Gap between bands −2 and −1 in the continuum model of graphene twisted by 1°, with a sublattice mass

Write wave vectors in the basis of two unit moiré reciprocal vectors, the second 60° anticlockwise of the first, so that G has integer entries and K = (1/3, 1/3). In one valley and in meV, layer 1 has 300 σ·p + 30 σz with p = k + G + K, and layer 2 has 300 σ·p with p = k + G − K. Tunnelling from 2 to 1 is T = Σ (80 + 110 σ·n) exp(iq·r), over q = (−1/3, −1/3), (2/3, −1/3), (−1/3, 2/3), where n is q's direction turned anticlockwise by 90°. Number the bands in order as …, −1, 1, …, continuing from the bare cones. Bound Δ = min E₋₁(k) − max E₋₂(k).

Bounds, including those on ‖W‖ and |k| below, are rounded outwards (lower ones down, upper ones up). Percentages and bounds on Δ come from the printed numbers.

T is 80 times one sum of three phases on its diagonal, and 110 times two others off it, and the three sums' squared sizes add up to 9. So W, which is all of H but the kinetic term, has ‖W‖ ≤ 3√(80² + 110²) + 30 ≤ 439.

H has no lowest level, so a truncated matrix A gives no bound by itself. In the window |E| < 100, and for |k| ≤ 0.578, an omitted wave keeps a margin d = 300(|G ± K| − 0.578) − 439 − 100. If every d is positive, the omitted block of H − E has an inverse between ±1/d, even while W is being switched on. So by the Schur complement, with N states kept, bands −2 and −1 lie between levels N/2 − 1 and N/2 of A − R and the same levels of A + R, where R = Σ W|p⟩⟨p|W/d over the omitted states. A bound counts only if it falls inside the window. Where a coarse search puts the edges:

states | least d | E₋₂ at Γ, in A | certified | E₋₁ at Γ, in A | certified
24 | 300(√(7/3) − 0.578) − 539 ≈ −254 | −27.19 | no bound | −16.47 | no bound
48 | 300(√(13/3) − 0.578) − 539 ≈ −88 | −25.61 | no bound | −15.78 | no bound
108 | 300(√(25/3) − 0.578) − 539 ≈ 154 | −25.55 | [−25.66, −25.44] | −15.52 | [−15.64, −15.40]
168 | 300(√(37/3) − 0.578) − 539 ≈ 341 | −25.553 | [−25.555, −25.551] | −15.520 | [−15.522, −15.518]

In A, E₋₂ is too low with 24 or 48 states, and E₋₁ is too low with 24 or 48 states. Threefold rotations leave 1/3 of the zone, a polygon with corners Γ = (0, 0), M′ = (1/2, −1/2), M = (0, 1/2), K′ = (2/3, −1/3) and K = (1/3, 1/3).

k | bare cones | E₋₂ | E₋₁
Γ | −173, −173 | [−25.6, −25.5] | [−15.6, −15.5]
M′ | −87, −87 | [−86.3, −86.1] | [−5.2, −5.1]
K | −173, 0 | [−83.0, −82.8] | [−4.7, −4.6]
K′ | −173, 0 | [−81.9, −81.7] | [−4.9, −4.8]

A is affine in k. On a triangle, the top Ritz value of A + R in the centre's states up to band −2 is convex, and so greatest at a corner. Six triangles give E₋₂ ≤ −0.8:

corners | top Ritz value there
Γ, (0, 1/4), (1/6, 1/6) | −9.3, −48.5, −57.9
Γ, M′, (1/3, −1/6) | −0.8, −81.0, −56.7
Γ, K′, K | −5.7, −60.3, −61.9
(0, 1/4), M, (1/6, 1/6) | −52.6, −83.7, −54.7
(1/6, 1/6), M, K | −58.3, −81.6, −77.2
(1/3, −1/6), M′, K′ | −57.8, −81.3, −76.1

For E₋₁, add to A − R a large multiple of the projector on the centre's states up to band −2. By its rank, the least eigenvalue is still at most the level that bounds E₋₁. That is concave, and so least at a corner. Six triangles give E₋₁ ≥ −27.7:

corners | least eigenvalue there
Γ, M, (1/6, 1/6) | −25.5, −14.5, −8.7
Γ, (1/3, −1/6), K | −26.4, −13.9, −23.3
Γ, M′, (1/3, −1/6) | −25.6, −15.8, −8.1
(1/6, 1/6), M, K | −9.9, −11.5, −9.4
(1/3, −1/6), M′, K′ | −9.9, −11.9, −9.5
(1/3, −1/6), K′, K | −10.5, −18.2, −27.7

Conversely, E₋₂ ≥ −25.5541 at Γ and E₋₁ ≤ −15.5187 there too, so Δ ≤ 10.0354. The slack is the distance to that, as a share of its size. Now bisect the worst cell repeatedly, each half keeping its parent's bound if that is better.

triangles | max E₋₂ ≤ | min E₋₁ ≥ | Δ ≥ | slack | time
6 + 6 | −0.8 | −27.7 | −26.9 | 368% | 0.5 s
24 + 24 | −24.1 | −17.5 | 6.6 | 34% | 2.3 s
100 + 100 | −25.5514 | −15.5215 | 10.0299 | 0.055% | 10 s

So 10.0299 ≤ Δ ≤ 10.0354 meV. Discarding the cells whose bounds rule them out puts the maximum within 0.0091 of Γ and the minimum within 0.0046 of Γ, up to symmetry.